A lower bound worked in full for silylphosphaethyne (H₃SiCP), (4e, 4o)

The model geometry is C3v, with these bond lengths in Å: C–P 1.55; Si–C 1.84; each Si–H 1.49. Angles: P–C–Si 180°, H1–Si–C 110°. H is the Coulomb Hamiltonian of 4 electrons in the 4 natural orbitals of a ¹A′ CASSCF/def2-SVP solution, with 17 inner orbitals (14 a′, 3 a″) kept full.

Orbitals (Cs labels; main atomic weights):
1 (a′), 2 (a″): π(C–P); C 2p 50%, P 3p 48%
3 (a′), 4 (a″): π*(C–P); P 3p 51%, C 2p 48%

With E_pq = Σ_σ a†_pσ a_qσ, and leaving out the constant energy of the nuclei and inner orbitals, H = Σ h_pq E_pq + ½ Σ (pq|rs)(E_pq E_rs − δ_qr E_ps). The integrals below, rounded to whole millihartrees (mEh), define this finite model, whose lower bounds say nothing about the continuum. Those not related to them by permutation symmetry are zero.
h₁₁ = −1509, h₂₂ = −1509, h₃₃ = −1260, h₄₄ = −1260, h₁₃ = −110, h₂₄ = −110
(11|11) = 403, (22|22) = 403, (33|33) = 420, (44|44) = 420, (11|22) = 370, (11|33) = 400, (11|44) = 370, (22|33) = 370, (22|44) = 400, (33|44) = 386
(12|12) = 17, (13|13) = 118, (14|14) = 12, (23|23) = 12, (24|24) = 118, (34|34) = 17
(11|13) = 39, (11|24) = 37, (12|14) = 1, (12|23) = 1, (12|34) = 15, (13|22) = 37, (13|24) = 94, (13|33) = 44, (13|44) = 41, (14|23) = 12, (14|34) = 2, (22|24) = 39, (23|34) = 2, (24|33) = 41, (24|44) = 44

Enclose its lowest singlet energy E by a trial state and a certificate short enough to check.

Energy bounds are rounded outwards (lower ones down, upper ones up), and floors on eigenvalues and the certificate's constant are rounded down. Gaps come from the printed energies.

The determinant Φ with occupations |2200⟩ has E₀ = 2h₁₁ + 2h₂₂ + (11|11) + (22|22) + 4(11|22) − 2(12|12) = −3784. These orthogonal functions have its spin:
E₃₁E₄₂Φ, with squared norm 4 and coupling to Φ 4(13|24) − 2(14|23) = 352
E₃₁²Φ/2, with coupling to Φ (13|13) = 118, lies −2h₁₁ + 2h₃₃ − (11|11) + (33|33) − 4(11|22) + 4(22|33) + 2(12|12) − 2(23|23) = 525 above it
E₄₂²Φ/2, with coupling to Φ (24|24) = 118
E₃₁²E₄₂²Φ/4, with coupling to Φ 0
On Φ and these, H − E₀ has the lower triangle [0; 352, 2996; 118, 346, 525; 118, 346, 0, 525; 0, 352, 118, 118, 1094]. The coefficients 1, −0.08, −0.16, −0.16, 0.06 give E ≤ −3784 − 72.0424/1.0804 ≤ −3850.68. Full CI, which is numerically exact, gives E ≤ −3853.185, so the correlation energy E₀ − E is 69.185 mEh.

On 4 electrons, H is a sum over pairs of K = (h + h′)/3 + v, where h and h′ act on the pair's two electrons and v is their repulsion. A singlet has on average 3 singlet and 3 triplet pairs. Each costs at least K's lowest eigenvalue for its spin (the D condition). The normalized pair 11 has 2×(−1509)/3 + 403 = −603.0, and 12 has (−1509 − 1509)/3 + 370 ± 17. Here are K's blocks, as rounded lower triangles, each with a floor on its eigenvalues that was proved by exact elimination.
Singlet 11, 13, 22, 24, 33, 44: [−603.0; 3.3, −405.0; 17.0, 1.4, −603.0; 1.4, 27.0, 3.3, −405.0; 118.0, 10.4, 12.0, 2.8, −420.0; 12.0, 2.8, 118.0, 10.4, 17.0, −420.0] ≥ −668.6
Singlet 12, 14, 23, 34: [−619.0; 1.3, −541.0; 1.3, 109.0, −541.0; 106.0, 6.3, 6.3, −437.0] ≥ −667.8
Triplet 12, 14, 23, 34: [−653.0; −0.7, −565.0; 0.7, −79.0, −565.0; 82.0, 2.3, −2.3, −471.0] ≥ −684.6
Triplet 13, 24: [−641.0; 3.0, −641.0] ≥ −644.0
So E ≥ −3×668.6 − 3×684.6 = −4059.6, a gap of 298% of the correlation energy.

Holes give the Q condition. The full shell has the Fock elements F₁₁ = −1509 + 403 + 2×370 − 17 + 2×400 − 118 + 2×370 − 12 = 1027, F₂₂ = −1509 + 403 + 2×370 − 17 + 2×370 − 12 + 2×400 − 118 = 1027, F₃₃ = −1260 + 420 + 2×400 − 118 + 2×370 − 12 + 2×386 − 17 = 1325, F₄₄ = −1260 + 420 + 2×370 − 12 + 2×400 − 118 + 2×386 − 17 = 1325, F₁₃ = 126 and F₂₄ = 126, and the energy tr(h + F) = −834. Its 4 holes have −F for h and the same repulsion, and form 3 singlet and 3 triplet pairs.
Singlet 11, 13, 22, 24, 33, 44: [−281.7; −4.2, −266.0; 17.0, 1.4, −281.7; 1.4, 27.0, −4.2, −266.0; 118.0, 2.8, 12.0, 2.8, −463.3; 12.0, 2.8, 118.0, 2.8, 17.0, −463.3] ≥ −529.2
Singlet 12, 14, 23, 34: [−297.7; −4.0, −402.0; −4.0, 109.0, −402.0; 106.0, 1.0, 1.0, −480.3] ≥ −529.0
Triplet 12, 14, 23, 34: [−331.7; −6.0, −426.0; 6.0, −79.0, −426.0; 82.0, −3.0, 3.0, −514.3] ≥ −545.8
Triplet 13, 24: [−502.0; 3.0, −502.0] ≥ −505.0
So E ≥ −834 − 3×529.2 − 3×545.8 = −4059.0, a gap of 297%.

Subtracting squares first does better. Let γ_pq = ⟨E_pq⟩ and Γ_pq,rs = Σ_στ ⟨a†_pσ a†_qτ a_sτ a_rσ⟩ = Γ_qp,sr = Γ_rs,pq in a real state, so that ⟨H⟩ = Σ h_pq γ_pq + ½ Σ (pr|qs) Γ_pq,rs. ‖B‖² is ⟨B†B⟩ summed over any spin components, P†_pq = a†_p↑a†_q↓ + a†_q↑a†_p↓ (one term if p = q), and σ_pq = a†_p σ a_q with Pauli's matrices.
s₁ = ‖E₁₃ + E₂₄ + 0.34E₃₁ + 0.34E₄₂‖² = 0.1156γ₁₁ + 0.1156γ₂₂ + γ₃₃ + γ₄₄ + 1.1156Γ₁₃,₃₁ + 1.1156Γ₂₄,₄₂ + 0.68Γ₁₁,₃₃ + 1.36Γ₁₂,₃₄ + 2.2312Γ₁₄,₃₂ + 0.68Γ₂₂,₄₄
s₂ = ‖P†₂₂ + 0.96P†₁₁ + 0.22P†₄₄ + 0.19P†₃₃‖² = 2.0061 − 0.9216γ₁₁ − γ₂₂ − 0.0361γ₃₃ − 0.0484γ₄₄ + 0.4608Γ₁₁,₁₁ + 0.5Γ₂₂,₂₂ + 0.01805Γ₃₃,₃₃ + 0.0242Γ₄₄,₄₄ + 0.96Γ₁₁,₂₂ + 0.1824Γ₁₁,₃₃ + 0.2112Γ₁₁,₄₄ + 0.19Γ₂₂,₃₃ + 0.22Γ₂₂,₄₄ + 0.0418Γ₃₃,₄₄
s₃ = ‖E₂₄ − E₁₃ + 0.02E₄₂ − 0.02E₃₁‖² = 0.0004γ₁₁ + 0.0004γ₂₂ + γ₃₃ + γ₄₄ + 1.0004Γ₁₃,₃₁ + 1.0004Γ₂₄,₄₂ + 0.04Γ₁₁,₃₃ − 0.08Γ₁₂,₃₄ − 2.0008Γ₁₄,₃₂ + 0.04Γ₂₂,₄₄
s₄ = ‖σ₁₃ + 0.88σ₂₄ − 0.22σ₃₁ − 0.2σ₄₂‖² = 0.1452γ₁₁ + 0.12γ₂₂ + 3γ₃₃ + 2.3232γ₄₄ − 2.0968Γ₁₃,₁₃ − 1.0484Γ₁₃,₃₁ − 1.6288Γ₂₄,₂₄ − 0.8144Γ₂₄,₄₂ + 1.32Γ₁₁,₃₃ + 0.7872Γ₁₂,₃₄ + 1.5744Γ₁₂,₄₃ − 3.696Γ₁₄,₂₃ − 1.848Γ₁₄,₃₂ + 1.056Γ₂₂,₄₄
s₅ = ‖E₂₃ + 0.97E₁₄ + 0.02E₂₁‖² = 0.0004γ₁₁ + γ₃₃ + 0.9409γ₄₄ + 0.04γ₁₃ + 0.0004Γ₁₂,₂₁ + 0.9409Γ₁₄,₄₁ + Γ₂₃,₃₂ + 0.0388Γ₁₁,₂₄ + 0.04Γ₁₂,₂₃ + 1.94Γ₁₃,₄₂
s₆ = ‖E₂₁ + 0.93E₄₃ − 0.86E₁₂ − 0.79E₃₄‖² = γ₁₁ + 0.7396γ₂₂ + 0.8649γ₃₃ + 0.6241γ₄₄ + 1.7396Γ₁₂,₂₁ + 1.489Γ₃₄,₄₃ − 1.72Γ₁₁,₂₂ − 3.1796Γ₁₃,₂₄ + 3.2188Γ₁₄,₂₃ − 1.4694Γ₃₃,₄₄
s₇ = ‖E₂₄ − 0.96E₁₃ − 0.05E₁₁ + 0.04E₂₂‖² = 0.0025γ₁₁ + 0.0016γ₂₂ + 0.9216γ₃₃ + γ₄₄ + 0.096γ₁₃ + 0.08γ₂₄ + 0.0025Γ₁₁,₁₁ − 0.004Γ₁₂,₁₂ + 0.9216Γ₁₃,₃₁ + 0.0016Γ₂₂,₂₂ + Γ₂₄,₄₂ + 0.096Γ₁₁,₁₃ − 0.1Γ₁₂,₁₄ − 0.0768Γ₁₂,₃₂ − 1.92Γ₁₄,₃₂ + 0.08Γ₂₂,₂₄
s₈ = ‖E₁₂ + 0.93E₃₄ + 0.85E₂₁ + 0.81E₄₃‖² = 0.7225γ₁₁ + γ₂₂ + 0.6561γ₃₃ + 0.8649γ₄₄ + 1.7225Γ₁₂,₂₁ + 1.521Γ₃₄,₄₃ + 1.7Γ₁₁,₂₂ + 3.201Γ₁₃,₂₄ + 3.237Γ₁₄,₂₃ + 1.5066Γ₃₃,₄₄
s₉ = ‖E₃₃ + 0.99E₁₁ − 0.99E₂₂ − 0.98E₄₄‖² = 0.9801γ₁₁ + 0.9801γ₂₂ + γ₃₃ + 0.9604γ₄₄ + 0.9801Γ₁₁,₁₁ − 1.9602Γ₁₂,₁₂ + 1.98Γ₁₃,₁₃ − 1.9404Γ₁₄,₁₄ + 0.9801Γ₂₂,₂₂ − 1.98Γ₂₃,₂₃ + 1.9404Γ₂₄,₂₄ + Γ₃₃,₃₃ − 1.96Γ₃₄,₃₄ + 0.9604Γ₄₄,₄₄

In ⟨H⟩ − 127.4s₁ − 29s₂ − 16.9s₃ − 13.1s₄ − 36.5s₅ − 15s₆ − 19s₇ − 8s₈ − 7s₉, these coefficients change:
constant: −2.0061×29 ≥ −58.18
γ₁₁: −1509 − 0.1156×127.4 + 0.9216×29 − 0.0004×16.9 − 0.1452×13.1 − 0.0004×36.5 − 15 − 0.0025×19 − 0.7225×8 − 0.9801×7 ≈ −1526.61
γ₂₂: −1509 − 0.1156×127.4 + 29 − 0.0004×16.9 − 0.12×13.1 − 0.7396×15 − 0.0016×19 − 8 − 0.9801×7 ≈ −1522.29
γ₃₃: −1260 − 127.4 + 0.0361×29 − 16.9 − 3×13.1 − 36.5 − 0.8649×15 − 0.9216×19 − 0.6561×8 − 7 ≈ −1521.79
γ₄₄: −1260 − 127.4 + 0.0484×29 − 16.9 − 2.3232×13.1 − 0.9409×36.5 − 0.6241×15 − 19 − 0.8649×8 − 0.9604×7 ≈ −1509.68
γ₁₃: −220 − 0.04×36.5 − 0.096×19 ≈ −223.28
γ₂₄: −220 − 0.08×19 = −221.52
Γ₁₁,₁₁: 201.5 − 0.4608×29 − 0.0025×19 − 0.9801×7 ≈ 181.23
Γ₁₂,₁₂: 370 + 0.004×19 + 1.9602×7 ≈ 383.8
Γ₁₂,₂₁: 17 − 0.0004×36.5 − 1.7396×15 − 1.7225×8 ≈ −22.89
Γ₁₃,₁₃: 400 + 2.0968×13.1 − 1.98×7 ≈ 413.61
Γ₁₃,₃₁: 118 − 1.1156×127.4 − 1.0004×16.9 + 1.0484×13.1 − 0.9216×19 ≈ −44.81
Γ₁₄,₁₄: 370 + 1.9404×7 ≈ 383.58
Γ₁₄,₄₁: 12 − 0.9409×36.5 ≈ −22.34
Γ₂₂,₂₂: 201.5 − 0.5×29 − 0.0016×19 − 0.9801×7 ≈ 180.11
Γ₂₃,₂₃: 370 + 1.98×7 = 383.86
Γ₂₃,₃₂: 12 − 36.5 = −24.5
Γ₂₄,₂₄: 400 + 1.6288×13.1 − 1.9404×7 ≈ 407.75
Γ₂₄,₄₂: 118 − 1.1156×127.4 − 1.0004×16.9 + 0.8144×13.1 − 19 ≈ −49.37
Γ₃₃,₃₃: 210 − 0.01805×29 − 7 ≈ 202.48
Γ₃₄,₃₄: 386 + 1.96×7 = 399.72
Γ₃₄,₄₃: 17 − 1.489×15 − 1.521×8 ≈ −17.5
Γ₄₄,₄₄: 210 − 0.0242×29 − 0.9604×7 ≈ 202.58
Γ₁₁,₁₃: 78 − 0.096×19 ≈ 76.18
Γ₁₁,₂₂: 17 − 0.96×29 + 1.72×15 − 1.7×8 = 1.36
Γ₁₁,₂₄: 2 − 0.0388×36.5 ≈ 0.58
Γ₁₁,₃₃: 118 − 0.68×127.4 − 0.1824×29 − 0.04×16.9 − 1.32×13.1 ≈ 8.11
Γ₁₁,₄₄: 12 − 0.2112×29 ≈ 5.88
Γ₁₂,₁₄: 74 + 0.1×19 = 75.9
Γ₁₂,₂₃: 2 − 0.04×36.5 = 0.54
Γ₁₂,₃₂: 74 + 0.0768×19 ≈ 75.46
Γ₁₂,₃₄: 188 − 1.36×127.4 + 0.08×16.9 − 0.7872×13.1 ≈ 5.78
Γ₁₂,₄₃: 24 − 1.5744×13.1 ≈ 3.38
Γ₁₃,₂₄: 30 + 3.1796×15 − 3.201×8 ≈ 52.09
Γ₁₃,₄₂: 24 − 1.94×36.5 = −46.81
Γ₁₄,₂₃: 30 + 3.696×13.1 − 3.2188×15 − 3.237×8 ≈ 4.24
Γ₁₄,₃₂: 188 − 2.2312×127.4 + 2.0008×16.9 + 1.848×13.1 + 1.92×19 ≈ −1.75
Γ₂₂,₂₄: 78 − 0.08×19 = 76.48
Γ₂₂,₃₃: 12 − 0.19×29 = 6.49
Γ₂₂,₄₄: 118 − 0.68×127.4 − 0.22×29 − 0.04×16.9 − 1.056×13.1 ≈ 10.48
Γ₃₃,₄₄: 17 − 0.0418×29 + 1.4694×15 − 1.5066×8 ≈ 25.78
Sharing each, unrounded, among its equal moments gives new integrals, and a new K.
Singlet 11, 13, 22, 24, 33, 44: [−655.28; 1.24, −647.34; 1.36, 1.41, −654.64; 0.41, 2.64, 1.87, −652.27; 8.11, 9.60, 6.49, 2.83, −609.57; 5.88, 2.83, 10.48, 10.01, 25.78, −601.30] ≥ −656.79
Singlet 12, 14, 23, 34: [−655.39; 2.03, −650.86; 0.79, 1.24, −655.33; 4.58, 5.79, 6.08, −628.27] ≥ −656.74
Triplet 12, 14, 23, 34: [−609.62; 0.03, −606.17; −0.25, 3.00, −606.33; 1.20, 1.79, −2.08, −593.26] ≥ −609.72
Triplet 13, 24: [−557.71; 49.45, −553.54] ≥ −605.12
So E ≥ −58.18 − 3×656.79 − 3×609.72 = −3857.71, a gap of 6.5%, and with the short trial state −3857.71 ≤ E ≤ −3850.68.

What each square buys, with the weights optimized afresh each time:
square | E ≥ with those up to it | E ≥ with all but it
s₁ | −3892.1 | −4042.8
s₂ | −3870.1 | −3865.8
s₃ | −3867.6 | −3859.0
s₄ | −3866.5 | −3865.1
s₅ | −3864.1 | −3864.0
s₆ | −3862.0 | −3863.1
s₇ | −3861.3 | −3859.5
s₈ | −3860.6 | −3861.3
s₉ | −3857.2 | −3860.6

A semidefinite program over all squares of aa, a†a† and a†a (DQG) certifies −3855.97 (a gap of 4.0%, in 0.02 s). Adding T1 and T2′, the sums of two squares of cubic operators whose three-electron terms cancel, gives −3854.028 (a gap of 1.2%, in 0.06 s).